Three-index conditions on a few orbitals: triplet BC⁺ at 2.2 Å, (6e, 8o)

The bond is stretched from 1.52 to 2.2 Å. H is the Coulomb Hamiltonian of 6 electrons in the 8 natural orbitals of a ³B₂ CASSCF/cc-pVTZ solution, with 2 inner orbitals (2 a₁) kept full. This finite model is defined by its integrals in double precision, and its lower bounds say nothing about the continuum.

Orbitals (C2v labels; main atomic weights):
1 (a₁): σ; C 2s 82%, B 2s 9%
2 (a₁): σ on B; B 2s 81%, C 2s 11%
3 (b₂): C 2pπ
4 (a₁): σ; C 2p 63%, B 2p 26%
5 (b₁), 6 (b₂): B 2pπ
7 (a₁): σ*; B 2p 64%, C 2p 26%
8 (b₁): C 2pπ

The determinant Φ with occupations |22110000⟩ and unpaired spins up lies at −61.9372 hartree. E is H's lowest triplet eigenvalue, in millihartree (mEh) from there, and −E will be called the correlation energy. On which orbitals must T1 and T2′ be imposed to mend the DQG lower bound?

Energy bounds are rounded outwards (lower ones down, upper ones up). The gaps and percentages that follow come from the printed numbers.

⟨H⟩ is linear in the one- and two-electron density matrices (the moments), so its minimum under conditions that every state obeys is a lower bound, here certified in interval arithmetic. The minimizing moments are called the optimum. With annihilators a, occupations n = a†a and their total N, ⟨B†B⟩ ≥ 0 for any linear combination B of monomials aa (D), a†a† (Q) or a†a (G). For aaa (T1) or a†aa (T2), the three-electron terms cancel in ⟨B†B + BB†⟩ ≥ 0. T2′ is ⟨B†B + CC†⟩ ≥ 0, where C is of type a†aa and B adds single annihilators to it. With S_z = S = 1, the sum rules are ⟨X(N↑ − 4)⟩ = ⟨X(N↓ − 2)⟩ = ⟨XS₊⟩ = 0 for X = 1 or a†a.

Full CI (384 ³B₂ functions) gives a state Ψ with the leading weights |22110000⟩ 0.874, |21110010⟩ 0.022, |20112000⟩ 0.021, |20110200⟩ 0.019, |02110002⟩ 0.0098, |20110020⟩ 0.0067 and occupations 1.951, 1.843, 0.995, 0.993, 0.062, 0.062, 0.049, 0.048. Another triplet lies only about 22 mEh higher, so an optimum may resemble a mixture of states more than Ψ. Ψ proves E ≤ −93.387 and is numerically exact, so a lower bound's gap to that is its own slack. DQG gives E ≥ −114.0 in 0.8 s, a gap of 20.613 mEh, or 22% of the correlation energy.

Restricted to k orbitals, T1 and T2′ are matrices with one row for each operator, or C(2k,3) + 2k C(2k,2) + 2k rows. The DQG optimum, with (uncertified) occupations 1.918, 1.789, 0.943, 0.939, 0.120, 0.084, 0.076, 0.131, violates them by over 10⁻⁵ on 4 of the 28 pairs, 31 of the 56 triples and 66 of the 70 quadruples of orbitals. An eigenvalue is the least value of a condition's mean square over B with coefficients of norm 1. Each line below adds the conditions on one of the most violated sets to DQG, or on all sets of a size at once, as separate matrices.
orbitals | rows | lowest eigenvalue | E ≥ | DQG gap closed
{3,6} | 32 | −0.0099 | −113.9 | 0.5%
{1,2} | 32 | −0.0047 | −113.9 | 0.5%
{3,4,6} | 116 | −0.012 | −113.9 | 0.5%
{3,6,7} | 116 | −0.010 | −113.9 | 0.5%
{3,5,6} | 116 | −0.010 | −113.9 | 0.5%
{1,2,4,7} | 288 | −0.022 | −109.58 | 21%
{3,5,6,8} | 288 | −0.015 | −113.5 | 2.4%
{2,3,4,6} | 288 | −0.014 | −113.6 | 1.9%
{1,2,3,6} | 288 | −0.014 | −113.4 | 2.9%
all pairs | 896 | – | −113.8 | 1.0%
all triples | 6496 | – | −113.00 | 4.9%

Now grow the best of those quadruples, 1 [σ], 2 [σ on B], 4 [σ] and 7 [σ*], by adding each time the orbital that exposes the lowest eigenvalue. The DQG optimum violates T1 on the set. Take B₁ = a₄↑a₂↑a₁↑ and B₂ = a₇↑a₄↑a₁↑ (braces are anticommutators).
rounded mean of | Ψ | DQG
{B₁†, B₁} = n₁↑n₂↑n₄↑ + (1−n₁↑)(1−n₂↑)(1−n₄↑) = 1 − n₁↑ − n₂↑ − n₄↑ + n₁↑n₂↑ + n₁↑n₄↑ + n₂↑n₄↑ | 0.8863 | 0.8233
{B₂†, B₂} = n₁↑n₄↑n₇↑ + (1−n₁↑)(1−n₄↑)(1−n₇↑) | 0.0135 | 0.0020
{B₁†, B₂} = −[n₁↑n₄↑ − (1−n₁↑)(1−n₄↑)]a†₂↑a₇↑ = (1 − n₁↑ − n₄↑)a†₂↑a₇↑ | −0.0579 | −0.0638
In the last column the cross term's size exceeds the Cauchy–Schwarz limit √(0.8233×0.0020) = 0.0406. For B = B₁ + 9B₂, ⟨B†B + BB†⟩ = 0.8233 + 81×0.0020 − 18×0.0638 = −0.1631, against 0.9376 in Ψ.
The DQG optimum violates T2′ on the set. For B = a†₁↓a₂↑a₁↑, {B†, B} = n₁↑(1−n₁↓)n₂↑ + (1−n₁↑)n₁↓(1−n₂↑) = n₁↓ − n₁↑n₁↓ + n₁↑n₂↑ − n₁↓n₂↑ has the mean 0.006 in Ψ, but −0.002 in that optimum. With 288 rows on {1,2,4,7} (1.2 s), E ≥ −109.58: 21% of the DQG gap is closed.

Adding orbital 3, 5, 6 or 8 would expose an eigenvalue of −0.010, −0.0091, −0.0064 or −0.013, so 8 [C 2pπ] is next. The previous optimum violates T1 on the enlarged set. Take B₁ = a₈↓a₇↑a₂↑, B₂ = a₈↑a₂↓a₁↑ and B₃ = a₈↓a₇↑a₁↑, with {B₁†, B₂} = 0.
rounded mean of | Ψ | optimum
{B₁†, B₁} = n₂↑n₇↑n₈↓ + (1−n₂↑)(1−n₇↑)(1−n₈↓) = 1 − n₂↑ − n₇↑ − n₈↓ + n₂↑n₇↑ + n₂↑n₈↓ + n₇↑n₈↓ | 0.0439 | 0.0414
{B₂†, B₂} = n₁↑n₂↓n₈↑ + (1−n₁↑)(1−n₂↓)(1−n₈↑) | 0.0076 | 0.0346
{B₃†, B₃} = n₁↑n₇↑n₈↓ + (1−n₁↑)(1−n₇↑)(1−n₈↓) | 0.0037 | 0.0020
{B₁†, B₃} = [n₇↑n₈↓ − (1−n₇↑)(1−n₈↓)]a†₂↑a₁↑ = −(1 − n₇↑ − n₈↓)a†₂↑a₁↑ | −0.0073 | −0.0085
{B₂†, B₃} = [n₁↑ + (1−n₁↑)]a†₂↓a†₈↑a₈↓a₇↑ = a†₂↓a†₈↑a₈↓a₇↑ | 0.0000 | 0.0095
For B = B₁ − B₂ + 3B₃, the last column gives ⟨B†B + BB†⟩ = 0.0414 + 0.0346 + 9×0.0020 − 6×0.0085 − 6×0.0095 = −0.0140, against 0.0410 in Ψ.
The previous optimum violates T2′ on the enlarged set. Take B₁ = a†₈↑a₄↑a₁↑, B₂ = a†₁↓a₈↓a₂↑, B₃ = a†₇↑a₈↑a₁↑ and B₄ = a†₁↓a₈↓a₁↑, with {B₁†, B₂} = {B₁†, B₃} = {B₂†, B₃} = 0.
rounded mean of | Ψ | optimum
{B₁†, B₁} = n₁↑n₄↑(1−n₈↑) + (1−n₁↑)(1−n₄↑)n₈↑ = n₈↑ + n₁↑n₄↑ − n₁↑n₈↑ − n₄↑n₈↑ | 0.94175 | 0.87769
{B₂†, B₂} = (1−n₁↓)n₂↑n₈↓ + n₁↓(1−n₂↑)(1−n₈↓) | 0.06586 | 0.06069
{B₃†, B₃} = n₁↑(1−n₇↑)n₈↑ + (1−n₁↑)n₇↑(1−n₈↑) | 0.01056 | 0.04484
{B₄†, B₄} = n₁↑(1−n₁↓)n₈↓ + (1−n₁↑)n₁↓(1−n₈↓) | 0.00745 | 0.00918
{B₁†, B₄} = −[n₁↑ + (1−n₁↑)]a†₁↓a†₄↑a₈↓a₈↑ = −a†₁↓a†₄↑a₈↓a₈↑ | 0.04642 | 0.05453
{B₂†, B₄} = [(1−n₁↓)n₈↓ − n₁↓(1−n₈↓)]a†₂↑a₁↑ = −(n₁↓ − n₈↓)a†₂↑a₁↑ | −0.01446 | −0.01720
{B₃†, B₄} = −[n₁↑ + (1−n₁↑)]a†₁↓a†₈↑a₈↓a₇↑ = −a†₁↓a†₈↑a₈↓a₇↑ | 0.00005 | 0.00761
For B = B₁ − 4B₂ + 2B₃ − 14B₄, the last column gives ⟨B†B + BB†⟩ = 0.87769 + 16×0.06069 + 4×0.04484 + 196×0.00918 − 28×0.05453 − 112×0.01720 − 56×0.00761 = −0.05203, against 0.57587 in Ψ. With 580 rows on {1,2,4,7,8} (1.6 s), E ≥ −108.57: 26% of the DQG gap is closed.

Adding orbital 3, 5 or 6 would expose an eigenvalue of −0.012, −0.017 or −0.013, so 5 [B 2pπ] is next. The previous optimum violates T1 on the enlarged set. Take B₁ = a₈↑a₅↑a₄↑ and B₂ = a₈↑a₅↑a₁↑.
rounded mean of | Ψ | optimum
{B₁†, B₁} = n₄↑n₅↑n₈↑ + (1−n₄↑)(1−n₅↑)(1−n₈↑) = 1 − n₄↑ − n₅↑ − n₈↑ + n₄↑n₅↑ + n₄↑n₈↑ + n₅↑n₈↑ | 0.0244 | 0.0234
{B₂†, B₂} = n₁↑n₅↑n₈↑ + (1−n₁↑)(1−n₅↑)(1−n₈↑) | 0.0031 | −0.0001
{B₁†, B₂} = [n₅↑n₈↑ − (1−n₅↑)(1−n₈↑)]a†₄↑a₁↑ = −(1 − n₅↑ − n₈↑)a†₄↑a₁↑ | −0.0016 | 0.0050
The last column's −0.0001 for B₂ is already impossible, and the cross term makes it worse. For B = B₁ − 3B₂, ⟨B†B + BB†⟩ = 0.0234 − 9×0.0001 − 6×0.0050 = −0.0075, against 0.0619 in Ψ.
The previous optimum violates T2′ on the enlarged set. Take B₁ = a†₅↓a₈↑a₁↓ and B₂ = a†₅↓a₅↑a₁↓.
rounded mean of | Ψ | optimum
{B₁†, B₁} = n₁↓(1−n₅↓)n₈↑ + (1−n₁↓)n₅↓(1−n₈↑) = n₅↓ − n₁↓n₅↓ + n₁↓n₈↑ − n₅↓n₈↑ | 0.006 | 0.043
{B₂†, B₂} = n₁↓n₅↑(1−n₅↓) + (1−n₁↓)(1−n₅↑)n₅↓ | 0.004 | 0.039
{B₁†, B₂} = [n₁↓(1−n₅↓) − (1−n₁↓)n₅↓]a†₈↑a₅↑ = (n₁↓ − n₅↓)a†₈↑a₅↑ | −0.001 | −0.046
In the last column the cross term's size exceeds the Cauchy–Schwarz limit √(0.043×0.039) = 0.041. For B = B₁ + B₂, ⟨B†B + BB†⟩ = 0.043 + 0.039 − 2×0.046 = −0.010, against 0.008 in Ψ. With 1,024 rows on {1,2,4,5,7,8} (3.6 s), E ≥ −106.05: 39% of the DQG gap is closed.

Adding orbital 3 or 6 would expose an eigenvalue of −0.013 or −0.013, so 3 [C 2pπ] is next. With 1,652 rows on {1,2,3,4,5,7,8} (4.9 s), E ≥ −104.01: 48% of the DQG gap is closed.

Orbital 6 [B 2pπ] comes last. With 2,496 rows on {1,2,3,4,5,6,7,8} (12 s), E ≥ −94.414: 95% of the DQG gap is closed, and 1.027 mEh (1.1% of the correlation energy) is left.

So 7 of the 8 orbitals, with 66% of the rows, bring 51% of what all 8 gain.